H in a harmonic wire: a lower bound from the local energy, built term by term

An electron moves at distance r from a charge 1 fixed at the origin, and at distance ρ from the z axis. A harmonic trap centred on the origin has frequency 0 along z and 0.6 across. E is the ground-state energy. In atomic units
  H = −∇²/2 + V, with V = 9ρ²/50 − 1/r.
A large variational calculation gives E ≈ −0.275486 (computed), and the continuum starts at 0.6. The task is to prove a lower bound without a basis set.

The configurations are 0 ≤ ρ ≤ r. The lowest state is unique and has no nodes, so it is a function of r and ρ. With Δ = ∇²,
  |∇r|² = 1, |∇ρ|² = 1, ∇r·∇ρ = ρ/r, Δr = 2/r, Δρ = 1/ρ.

The local energy of φ = exp(−S) is
  W = Hφ/φ = V + ΔS/2 − |∇S|²/2.
For any state ψ of this form, integration by parts gives ⟨ψ|H − W|ψ⟩ = ∫|∇ψ − ψ∇φ/φ|²/2 ≥ 0, so E ≥ inf W (Barta's inequality). Here S must be finite inside the region. It may have cusps, but no kink across a surface, which would add a delta function to W. W is concave in the coefficients of S, so optimizing them is a convex problem with one constraint for each configuration, and only a few constraints are active. Adding a multiple of f to S changes W at the rate Δf/2 − ∇S·∇f. It can raise the best bound by at most its coefficient times the sum of these rates, weighted by the active constraints' Lagrange multipliers. Limits are for ε → 0⁺. Where W diverges, the constraint is that its leading coefficient is not negative, and the rates are those of that coefficient. The rates use the printed coefficients. Multipliers and optimized values are only computed. The multipliers add up to 1, apart from those where W diverges, and negligible ones are left out. “Proved” means that W ≥ the bound, with its denominators cleared, was verified rigorously for all configurations by Bernstein subdivision. Proved bounds are rounded down, and the gaps and their percentages come from the bounds and E as printed.

Start with S = αr, for which
  W = (α − 1)/r − α²/2 + 9ρ²/50.
With α = 1, E ≥ −0.5 is proved, which leaves a gap of 0.22 to the computed E.
At the optimum, the active constraint is:
  (1) r = 1, ρ = 0 (along the axis): W = −α²/2 + α − 1, multiplier 1
Constraint (1) lies on ρ = 0, where
  W = (α − 1)/r − α²/2.

Each new term comes from a scan of simple ones, with constants sized from the variational wave function. Every candidate in turn is added, with all the coefficients roughly optimized, and one is picked by how much of the gap it closes, with a penalty for a long Δf. The other candidates shown are sampled afterwards, favouring those that gain, but leaving out any that beat it or nearly tie. Pairs of the candidates shown are tried too, though some may be skipped. A pair is kept only if it looks clearly better than those tried that include the term picked and have no tiny coefficient. The search also tries dropping a term that it added earlier, or changing any constant in it. These tries are reported only when they are adopted.

Round 1. About 55 candidates are tried for a term βf, including these:
  f = r²ρ²/(0.5 + r²), Δf = 4r²/(0.5 + r²) + 14ρ²/(0.5 + r²) − 22r²ρ²/(0.5 + r²)² + 8r⁴ρ²/(0.5 + r²)³.
  f = ρ²/(3 + r)², Δf = 4/(3 + r)² − 12ρ²/(r(3 + r)³) + 6ρ²/(3 + r)⁴.
  f = ρ², Δf = 4.
  f = ρ⁴/(r³(0.3 + r)), Δf = 16ρ²/(r³(0.3 + r)) − 18ρ⁴/(r⁵(0.3 + r)) − 4ρ⁴/(r⁴(0.3 + r)²) + 2ρ⁴/(r³(0.3 + r)³).
  f = ln(3 + ρ²), Δf = 12/(3 + ρ²)².
  f = ln(0.5 + r² − ρ²), Δf = 2/(0.5 + r² − ρ²) − 4r²/(0.5 + r² − ρ²)² + 4ρ²/(0.5 + r² − ρ²)².
With all the coefficients optimized again:
  f | rate at (1) | best β | bound
  r²ρ²/(0.5 + r²) | 1.3 | 0.13 | −0.335
  ρ²/(3 + r)² | 0.13 | no gain (meaning under about 1% of what is left to gain)
  ρ² | 2 | 0.095 | −0.355
  ρ⁴/(r³(0.3 + r)) | 0 | no gain
  ln(3 + ρ²) | 0.67 | 0.25 | −0.382
  ln(0.5 + r² − ρ²) | −1.6 | no gain
Keep r²ρ²/(0.5 + r²), so that S = αr + βr²ρ²/(0.5 + r²).
With β = 0.133 and α = 1.09, E ≥ −0.336 is proved, which leaves a gap of 0.061.
At the optimum, the active constraints are:
  (1) r = 0.66, ρ = 0 (along the axis): W = −α²/2 + 50α/33 + 2178β/2339 − 50/33, multiplier 0.62
  (2) r = 1.37, ρ = 1.37 (perpendicular to the axis): multiplier 0.38
Constraint (2) lies on r = ρ, where
  W = (α − 1)/ρ + 9ρ²/50 + 9βρ²/(0.5 + ρ²) − 11βρ⁴/(0.5 + ρ²)² + 4βρ⁶/(0.5 + ρ²)³ − (α + 4βρ³/(0.5 + ρ²) − 2βρ⁵/(0.5 + ρ²)²)²/2.

Round 2. About 55 candidates are tried for a term γf, including these:
  f = ln(0.3 + r), Δf = 2/(r(0.3 + r)) − 1/(0.3 + r)².
  f = ρ³/(3 + r)², Δf = 9ρ/(3 + r)² − 16ρ³/(r(3 + r)³) + 6ρ³/(3 + r)⁴.
  f = ln(0.5 + r² − ρ²).
  f = ρ²/(0.3 + r)², Δf = 4/(0.3 + r)² − 12ρ²/(r(0.3 + r)³) + 6ρ²/(0.3 + r)⁴.
  f = ρ³/r², Δf = 9ρ/r² − 10ρ³/r⁴.
  f = ρ⁴/(1 + r)⁴, Δf = 16ρ²/(1 + r)⁴ − 40ρ⁴/(r(1 + r)⁵) + 20ρ⁴/(1 + r)⁶.
With all the coefficients optimized again:
  f | rates at (1), (2) | weighted sum | best γ | bound
  ln(0.3 + r) | −0.10, −0.60 | −0.29 | −0.029 | −0.328
  ρ³/(3 + r)² | 0, −0.17 | −0.065 | −0.24 | −0.326
  ln(0.5 + r² − ρ²) | −1.46, 2 | −0.15 | no gain
  ρ²/(0.3 + r)² | 2.2, −0.58 | 1.1 | 0.024 | −0.313
  ρ³/r² | 0, −1.8 | −0.68 | −0.0053 | −0.333
  ρ⁴/(1 + r)⁴ | 0, −0.21 | −0.080 | −0.19 | −0.327
Keep ρ²/(0.3 + r)², so that S = αr + βr²ρ²/(0.5 + r²) + γρ²/(0.3 + r)².
With γ = 0.024, β = 0.124 and α = 1.04, E ≥ −0.313 is proved, which leaves a gap of 0.038.
At the optimum, the active constraints are:
  (1) r = 1.15, ρ = 1.15 (perpendicular to the axis): multiplier 0.65
  (2) r = 0.68, ρ = 0 (along the axis): W = −α²/2 + 25α/17 + 1156β/1203 + 5000γ/2401 − 25/17, multiplier 0.28
  (3) r = 0.29, ρ = 0.29 (perpendicular to the axis): multiplier 0.07

Round 3. About 55 candidates are tried for a term δf, including these:
  f = ρ⁴/(1 + r)⁴.
  f = ρ²/(3 + r)².
  f = ρ⁴/r³, Δf = 16ρ²/r³ − 18ρ⁴/r⁵.
  f = ρ².
  f = r²ρ²/(5 + r²), Δf = 4r²/(5 + r²) + 14ρ²/(5 + r²) − 22r²ρ²/(5 + r²)² + 8r⁴ρ²/(5 + r²)³.
  f = ρ³/r².
One more from the sample is left out, because its weighted sum of rates is unreliable.
With all the coefficients optimized again:
  f | rates at (1), (2), (3) | weighted sum | best δ | bound
  ρ⁴/(1 + r)⁴ | −0.16, 0, 0.092 | −0.098 | −0.11 | −0.307
  ρ²/(3 + r)² | −0.093, 0.15, 0.085 | −0.013 | −0.35 | −0.310
  ρ⁴/r³ | −2.2, 0, −4.5 | −1.7 | −0.0040 | −0.308
  ρ² | −1.01, 2, 1.37 | −0.0006 | no gain
  r²ρ²/(5 + r²) | 0.31, 0.17, 0.13 | 0.26 | 0.079 | −0.299
  ρ³/r² | −1.7, 0, −2.8 | −1.3 | −0.0094 | −0.307
Keep r²ρ²/(5 + r²), so that S = αr + βr²ρ²/(0.5 + r²) + γρ²/(0.3 + r)² + δr²ρ²/(5 + r²).
With δ = 0.08, γ = 0.035, β = 0.101 and α = 1.062, E ≥ −0.3 is proved, which leaves a gap of 0.025.
At the optimum, the active constraints are:
  (1) r = 0.95, ρ = 0 (along the axis): multiplier 0.42
  (2) r = 1.49, ρ = 1.49 (perpendicular to the axis): multiplier 0.38
  (3) r = 0.38, ρ = 0.38 (perpendicular to the axis): multiplier 0.2

Round 4. Try other constants in the term ρ²/(0.3 + r)², written as ρ²/(k + r)²:
  k = 0.05: −0.3121
  k = 0.1: −0.3081
  k = 1: −0.2920
  k = 2: −0.2930
Keep k = 1, so that S = αr + βr²ρ²/(0.5 + r²) + γρ²/(1 + r)² + δr²ρ²/(5 + r²).
With δ = 0.105, γ = 0.125, β = 0.088 and α = 1.038, E ≥ −0.2923 is proved, which leaves a gap of 0.017.
At the optimum, the active constraints are:
  (1) r = 0.92, ρ = 0.92 (perpendicular to the axis): multiplier 0.39
  (2) r = 0.7, ρ = 0 (along the axis): multiplier 0.32
  (3) r = 1.8, ρ = 1.8 (perpendicular to the axis): multiplier 0.17
  (4) r = 0.47, ρ = 0.47 (perpendicular to the axis): multiplier 0.12

Round 5. About 50 candidates are tried for a term ηf, including these:
  f = ρ⁴/(3 + r)², Δf = 16ρ²/(3 + r)² − 20ρ⁴/(r(3 + r)³) + 6ρ⁴/(3 + r)⁴.
  f = ln(0.3 + r).
  f = ρ⁴/r², Δf = 16ρ²/r² − 14ρ⁴/r⁴.
  f = ρ³/(3 + r)².
  f = ln(2 + r² − ρ²), Δf = 2/(2 + r² − ρ²) − 4r²/(2 + r² − ρ²)² + 4ρ²/(2 + r² − ρ²)².
  f = ln(1 + r), Δf = 2/(r(1 + r)) − 1/(1 + r)².
With all the coefficients optimized again:
  f | rates at (1), (2), (3), (4) | weighted sum | best η | bound
  ρ⁴/(3 + r)² | 0.095, 0, −0.67, 0.087 | −0.066 | −0.087 | −0.2885
  ln(0.3 + r) | −0.48, −0.11, −0.61, 0.46 | −0.27 | −0.016 | −0.2879
  ρ⁴/r² | −1.3, 0, −4.8, −0.059 | −1.3 | −0.00088 | −0.2914
  ρ³/(3 + r)² | −0.0090, 0, −0.36, 0.079 | −0.055 | −0.26 | −0.2897
  ln(2 + r² − ρ²) | 0.5, −0.34, 0.5, 0.5 | 0.23 | 0.037 | −0.2867
  ln(1 + r) | −0.23, 0.057, −0.44, 0.45 | −0.092 | −0.11 | −0.2848
Keep ln(1 + r), so that S = αr + βr²ρ²/(0.5 + r²) + γρ²/(1 + r)² + δr²ρ²/(5 + r²) + η ln(1 + r).
With η = −0.11, δ = 0.11, γ = 0.133, β = 0.0751 and α = 1.1105, E ≥ −0.2851 is proved, which leaves a gap of 0.0096.
At the optimum, the active constraints are:
  (1) r = 1.1, ρ = 0 (along the axis): multiplier 0.36
  (2) r = 1.66, ρ = 1.66 (perpendicular to the axis): multiplier 0.26
  (3) r = 1.02, ρ = 1.02 (perpendicular to the axis): multiplier 0.19
  (4) r = 0.38, ρ = 0.38 (perpendicular to the axis): multiplier 0.19
  (5) r = ε, ρ = 0 (at the origin, along the axis): εW → α + η − 1, multiplier 0.068

Round 6. About 45 candidates are tried for a term ζf, including these:
  f = ρ²/(r(1 + r)), Δf = 4/(r(1 + r)) − 4ρ²/(r³(1 + r)) − 4ρ²/(r²(1 + r)²) + 2ρ²/(r(1 + r)³).
  f = ln(3 + ρ²).
  f = r/(0.3 + ρ²), Δf = 2/(r(0.3 + ρ²)) − 4r/(0.3 + ρ²)² − 4ρ²/(r(0.3 + ρ²)²) + 8rρ²/(0.3 + ρ²)³. It makes ε²W → −20000ζ²/28561 at r = 1/ε + 1, ρ = 1, so ζ = 0.
  f = ρ³/(3 + r)².
  f = ρ³/(3 + r), Δf = 9ρ/(3 + r) − 8ρ³/(r(3 + r)²) + 2ρ³/(3 + r)³.
  f = ρ³/r².
  f = ρ²/(3 + ρ), Δf = 4/(3 + ρ) − 5ρ/(3 + ρ)² + 2ρ²/(3 + ρ)³.
With all the coefficients optimized again:
  f | rates at (1), (2), (3), (4), (5) | weighted sum | best ζ | bound
  ρ²/(r(1 + r)) | 0.87, −0.41, −0.68, −1.5, 2 | −0.072 | no gain
  ln(3 + ρ²) | 0.67, −0.71, −0.29, 0.34, 0 | 0.066 | 0.11 | −0.2819
  ρ³/(3 + r)² | 0, −0.29, −0.040, 0.083, 0 | −0.067 | −0.031 | −0.2837
  ρ³/(3 + r) | 0, −1.3, −0.021, 0.32, 0 | −0.28 | −0.0088 | −0.2836
  ρ³/r² | 0, −1.9, −1.8, −2.4, 0 | −1.3 | −0.0011 | −0.2839
  ρ²/(3 + ρ) | 0.67, −0.64, −0.22, 0.28, 0 | 0.086 | 0.036 | −0.2835
Keep ln(3 + ρ²), so that S = αr + βr²ρ²/(0.5 + r²) + γρ²/(1 + r)² + δr²ρ²/(5 + r²) + η ln(1 + r) + ζ ln(3 + ρ²).
With ζ = 0.11, η = −0.094, δ = 0.13, γ = 0.06, β = 0.051 and α = 1.095, E ≥ −0.2822 is proved, which leaves a gap of 0.0067.

In all, S = 1.095r + 0.051r²ρ²/(0.5 + r²) + 0.06ρ²/(1 + r)² + 0.13r²ρ²/(5 + r²) − 0.094 ln(1 + r) + 0.11 ln(3 + ρ²)
gives E ≥ −0.2822. The gap is 3.0% of the first one, and 0.77% of the binding energy. Optimized, all the terms give −0.2819, and leaving out one that was added earlier would give:
  without r²ρ²/(0.5 + r²): −0.2908
  without ρ²/(1 + r)²: −0.2857
  without r²ρ²/(5 + r²): −0.315
  without ln(1 + r): −0.2881